Sharing out the kinetic energy in H₅⁴⁺ as a piece of the body-centred cubic lattice

Nuclei 1–5, each of charge 1, are fixed at (0,1,0), (1,0,1), (2,1,0), (2,3,2) and (3,2,1), in units of 1/√3. An electron in ℝ³, at distances r₁, …, r₅ from them, has H = −½Δ − 1/r₁ − … − 1/r₅ in atomic units. How well do fragments of fewer than 5 nuclei bound its ground energy E from below?

Bounds are rounded outwards (lower ones down, upper ones up). Gaps, and the percentages of them closed, come from the printed bounds.

The point group is C₁, and no two sites are equivalent. The distances are
site | to 1 | to 2 | to 3 | to 4 | to 5
1 | 0 | 1 | 1.15 | 2 | 1.91
2 | 1 | 0 | 1 | 1.91 | 1.63
3 | 1.15 | 1 | 0 | 1.63 | 1
4 | 2 | 1.91 | 1.63 | 0 | 1
5 | 1.91 | 1.63 | 1 | 1 | 0

If H is an average of Hamiltonians with charges on fewer sites, E is at least the average of their ground energies, since H's ground state is a trial state for each of these fragments. Single atoms do best with charge 5 each and the weights 1/5, 1/5, 1/5, 1/5 and 1/5, which gives E ≥ −12.5. For more sites, a search with linear programs picks weights, and charges in steps of 0.5. Beyond pairs it skips some sets of sites, favouring the most spread out. Pairs are certified in spheroidal coordinates, larger fragments by Birman–Schwinger.

With nearest-neighbour pairs:
−½Δ − 3/r₁ − 2/r₂ (sites 1 apart) ≥ −6.651, weight 1/3
−½Δ − 2/r₂ − 3/r₃ (sites 1 apart) ≥ −6.651, weight 1/6
−½Δ − 3/r₃ − 2/r₅ (sites 1 apart) ≥ −6.651, weight 1/6
−½Δ − 3/r₄ − 2/r₅ (sites 1 apart) ≥ −6.651, weight 1/3
The charges add up: (1/3)(3) = 1 on {1}; (1/3)(2) + (1/6)(2) = 1 on {2}; (1/6)(3) + (1/6)(3) = 1 on {3}; (1/3)(3) = 1 on {4}; (1/6)(2) + (1/3)(2) = 1 on {5}. So E ≥ −(1/3)(6.651) − (1/6)(6.651) − (1/6)(6.651) − (1/3)(6.651) ≥ −6.651.

With all pairs:
−½Δ − 2.5/r₁ − 2.5/r₃ (sites 1.15 apart) ≥ −5.799, weight 1/5
−½Δ − 2.5/r₁ − 2.5/r₅ (sites 1.91 apart) ≥ −4.607, weight 1/5
−½Δ − 2.5/r₂ − 2.5/r₄ (sites 1.91 apart) ≥ −4.607, weight 1/5
−½Δ − 2.5/r₂ − 2.5/r₅ (sites 1.63 apart) ≥ −4.931, weight 1/5
−½Δ − 2.5/r₃ − 2.5/r₄ (sites 1.63 apart) ≥ −4.931, weight 1/5
The charges add up: (1/5)(2.5) + (1/5)(2.5) = 1 on {1}; (1/5)(2.5) + (1/5)(2.5) = 1 on {2}; (1/5)(2.5) + (1/5)(2.5) = 1 on {3}; (1/5)(2.5) + (1/5)(2.5) = 1 on {4}; (1/5)(2.5) + (1/5)(2.5) = 1 on {5}. So E ≥ −(1/5)(5.799) − (1/5)(4.607) − (1/5)(4.607) − (1/5)(4.931) − (1/5)(4.931) ≥ −4.975.

With triples:
−½Δ − 1.5/r₁ − 1.5/r₂ − 2/r₅ (sites 1, 1.91, 1.63 apart) ≥ −4.152, weight 1/4
−½Δ − 1.5/r₁ − 1.5/r₃ − 2/r₄ (sites 1.15, 2, 1.63 apart) ≥ −4.020, weight 1/12
−½Δ − 2/r₁ − 1/r₃ − 2/r₅ (sites 1.15, 1.91, 1 apart) ≥ −4.393, weight 1/4
−½Δ − 1.5/r₂ − 1.5/r₃ − 2/r₄ (sites 1, 1.91, 1.63 apart) ≥ −4.152, weight 5/12
The charges add up: (1/4)(1.5) + (1/12)(1.5) + (1/4)(2) = 1 on {1}; (1/4)(1.5) + (5/12)(1.5) = 1 on {2}; (1/12)(1.5) + (1/4)(1) + (5/12)(1.5) = 1 on {3}; (1/12)(2) + (5/12)(2) = 1 on {4}; (1/4)(2) + (1/4)(2) = 1 on {5}. So E ≥ −(1/4)(4.152) − (1/12)(4.020) − (1/4)(4.393) − (5/12)(4.152) ≥ −4.202.

With quadruples:
−½Δ − 1/r₁ − 1/r₂ − 1.5/r₃ − 1.5/r₄ (sites 1, 1.15, 2, 1, 1.91, 1.63 apart) ≥ −4.073, weight 4/15
−½Δ − 1.5/r₁ − 1.5/r₂ − 0.5/r₄ − 2/r₅ (sites 1, 2, 1.91, 1.91, 1.63, 1 apart) ≥ −4.521, weight 2/15
−½Δ − 1.5/r₁ − 1.5/r₂ − 2/r₅ (sites 1, 1.91, 1.63 apart) ≥ −4.152, weight 1/15
−½Δ − 1.5/r₁ − 1/r₃ − 1/r₄ − 1/r₅ (sites 1.15, 2, 1.91, 1.63, 1, 1 apart) ≥ −3.441, weight 1/9
−½Δ − 2/r₁ − 1.5/r₃ − 1/r₄ − 1.5/r₅ ≥ −5.223, weight 2/15
−½Δ − 1.5/r₂ − 1/r₃ − 1/r₄ − 1/r₅ (sites 1, 1.91, 1.63, 1.63, 1, 1 apart) ≥ −3.623, weight 13/45
The charges add up: (4/15)(1) + (2/15)(1.5) + (1/15)(1.5) + (1/9)(1.5) + (2/15)(2) = 1 on {1}; (4/15)(1) + (2/15)(1.5) + (1/15)(1.5) + (13/45)(1.5) = 1 on {2}; (4/15)(1.5) + (1/9)(1) + (2/15)(1.5) + (13/45)(1) = 1 on {3}; (4/15)(1.5) + (2/15)(0.5) + (1/9)(1) + (2/15)(1) + (13/45)(1) = 1 on {4}; (2/15)(2) + (1/15)(2) + (1/9)(1) + (2/15)(1.5) + (13/45)(1) = 1 on {5}. So E ≥ −(4/15)(4.073) − (2/15)(4.521) − (1/15)(4.152) − (1/9)(3.441) − (2/15)(5.223) − (13/45)(3.623) ≥ −4.092.

All 5 nuclei together, with 8 Sturmian shells each, give −3.9182 ≤ E ≤ −3.9102 in 1.1 s. Gaps are measured from −3.9102.
fragments | site sets tried | lower | gap/(−E) | previous gap closed | added time
atoms | 5 | −12.5 | 220% | – | –
nearest-neighbour pairs | 4 | −6.651 | 70% | 68% | 0.3 s
all pairs | 10 | −4.975 | 27% | 61% | 0.4 s
triples | 7 | −4.202 | 7.5% | 73% | 18 s
quadruples | 4 | −4.092 | 4.6% | 38% | 28 s

By weight, the chosen pairs are 1.65 apart, against 1.42 over all 10 pairs. Searching again without one pair takes −4.975 to −5.167 for {3,4}, −5.024 for {1,5}, −5.024 for {2,4}, −4.993 for {1,3} and −4.993 for {2,5}. The pair bound lets each fragment choose its own state, with these uncertified moments:
state | ⟨−½Δ⟩ | ⟨1/r⟩ at 1 | ⟨1/r⟩ at 2 | ⟨1/r⟩ at 3 | ⟨1/r⟩ at 4 | ⟨1/r⟩ at 5
{1,3}, charges 2.5, 2.5 | 3.02 | 1.76 | – | 1.76 | – | –
{1,5}, charges 2.5, 2.5 | 2.74 | 1.47 | – | – | – | 1.47
{2,4}, charges 2.5, 2.5 | 2.74 | – | 1.47 | – | 1.47 | –
{2,5}, charges 2.5, 2.5 | 2.73 | – | 1.53 | – | – | 1.53
{3,4}, charges 2.5, 2.5 | 2.73 | – | – | 1.53 | 1.53 | –
all 5 | 1.3 | 0.958 | 1.10 | 1.33 | 0.769 | 1.02
On average they pay 2.79 of kinetic energy for 7.77 of attraction, where the real state pays 1.3 for 5.2.

The nuclei repel by at least 7.635, so the −6.651 from nearest-neighbour pairs, unlike the atoms' bound, puts this geometry above −0.5, the energy of hydrogen and 4 distant bare nuclei.